Model of an ion on its second red and first blue sidebands with a Stark term: lowest level of a sector

A doublet (σz = ±1, σ₊ = σ₋† = |↑⟩⟨↓|) couples to an untruncated oscillator a. In units of a's quantum,
H = a†a + 0.25σz − 0.1σz a†a + 0.6(a²σ₊ + a†²σ₋) + 1.5(a†σ₊ + aσ₋).
Enclose the lowest energy E among the states that H connects to |1,↓⟩ (one quantum).

Bounds are rounded outwards (lower ones down, upper ones up). Gaps, misses and percentage errors come from the printed numbers.

a²σ₊ annihilates |1,↓⟩, and a†σ₊ and a†²σ₋ alternately generate |1,↓⟩, |2,↑⟩, |4,↓⟩, |5,↑⟩, |7,↓⟩, …. In this chain d(n) = ⟨n|H|n⟩ and β(n) = ⟨n−1|H|n⟩², counting sites from 0.
|3j+1,↓⟩: d(2j) = (3j+1) − 0.25 + 0.1(3j+1) = 3.3j + 0.85, β(2j) = 0.36(3j+1)(3j).
|3j+2,↑⟩: d(2j+1) = (3j+2) + 0.25 − 0.1(3j+2) = 2.7j + 2.05, β(2j+1) = 2.25(3j+2).
Thus d = 0.85, 2.05, 4.15, 4.75, 7.45, 7.45, 10.75, 10.15, … and β = 0, 4.5, 4.32, 11.25, 15.12, 18, 32.4, 24.75, ….

For any weight q > 0, a link can lower the energy by at most qψ(n)² + (β/q)ψ(n−1)², by a completed square. So H ≥ diag R, with R(n) = d(n) − q(n) − β(n+1)/q(n+1) and q(0) = 0. The weights q(2j) = 0.9(3j+1) and q(2j+1) = 0.5(3j+2) give, for n ≥ 1,
R(2j) = 3.3j + 0.85 − 0.9(3j+1) − 4.5 = 0.6j − 4.55,
R(2j+1) = 2.7j + 2.05 − 0.5(3j+2) − 0.4(3j+3) = −0.15.
So R = −3.65, −0.15, −3.95, −0.15, −3.35, … and E ≥ R(2) = −3.95.

Now keep sites 0 to 13 exact. For the tail, q(2j) = 0.75(3j+1) and q(2j+1) = 0.4(3j+2) give, for n ≥ 1,
R(2j) = 3.3j + 0.85 − 0.75(3j+1) − 5.625 = 1.05j − 5.525,
R(2j+1) = 2.7j + 2.05 − 0.4(3j+2) − 0.48(3j+3) = 0.06j − 0.19.
Beyond site 13, R(n) ≥ R(15) = 0.23 ≥ x = −1.538, so there the pivots of H − x, eliminated inwards by p(n) = d(n) − x − β(n+1)/p(n+1), are at least q(n). From q(14) = 16.5, rounding down:
p(13): 19.788 − 166.32/16.5 → 9.708
p(12): 22.188 − 45/9.708 → 17.552
p(11): 17.088 − 123.12/17.552 → 10.073
p(10): 18.888 − 38.25/10.073 → 15.09
p(9): 14.388 − 86.4/15.09 → 8.662
p(8): 15.588 − 31.5/8.662 → 11.951
p(7): 11.688 − 56.16/11.951 → 6.988
p(6): 12.288 − 24.75/6.988 → 8.746
p(5): 8.988 − 32.4/8.746 → 5.283
p(4): 8.988 − 18/5.283 → 5.58
p(3): 6.288 − 15.12/5.58 → 3.578
p(2): 5.688 − 11.25/3.578 → 2.543
p(1): 3.588 − 4.32/2.543 → 1.889
p(0): 2.388 − 4.5/1.889 → 0.005
All are positive, so E ≥ −1.538. The state ψ = (89, −100, 82, −77, 53, −43, 28, −20, 12, −8, 5, −3, 2, −1) has Σψ² = 36663 and Σdψ² = 6732.85 + 20500 + 27904.6 + 28162.75 + 20927.05 + 13775.05 + 8428 + 4060 + 2023.2 + 822.4 + 433.75 + 139.95 + 82.6 + 18.25 = 134010.45, and the links subtract 2(Σ|ψ(n−1)ψ(n)|√β(n)) ≥ 190319, so ⟨H⟩ ≤ (134010.45 − 190319)/36663 ≤ −1.535.

The coupling lowers the level by S = d(0) − E ≈ 2.39. Each row is a separate certificate, whose pivots keep more digits than the worked ones.
last site kept | lower (pivots) | upper (chain cut there) | gap/S | time
1 | −4.48 (tail) | −0.75 | 1.6 | 4 ms
4 | −2.38 (tail) | −1.39 | 0.41 | 3 ms
7 | −1.553 | −1.513 | 0.017 | 7 ms
11 | −1.5370 | −1.5355 | 6.3e-4 | 4 ms
15 | −1.536313 | −1.536291 | 9.2e-6 | 5 ms
20 | −1.536303301 | −1.536303275 | 1.1e-8 | 5 ms
(tail): set by the least R further out.

The bound −3.95 misses by 101% of S, of which 84% is ⟨R⟩ − R(2) and 16% the dropped squares. Uncertified, ⟨a†a⟩ ≈ 3.68 and ⟨σz⟩ ≈ −0.006.

Second-order perturbation theory about site 0 gives 0.85 − 4.5/1.2 ≈ −2.900, which is too low by 57% of S. Fourth order adds (4.5/1.2²)(4.5/1.2 − 4.32/3.3) ≈ 7.628, and the sum, 4.728, is too high by 262% of S.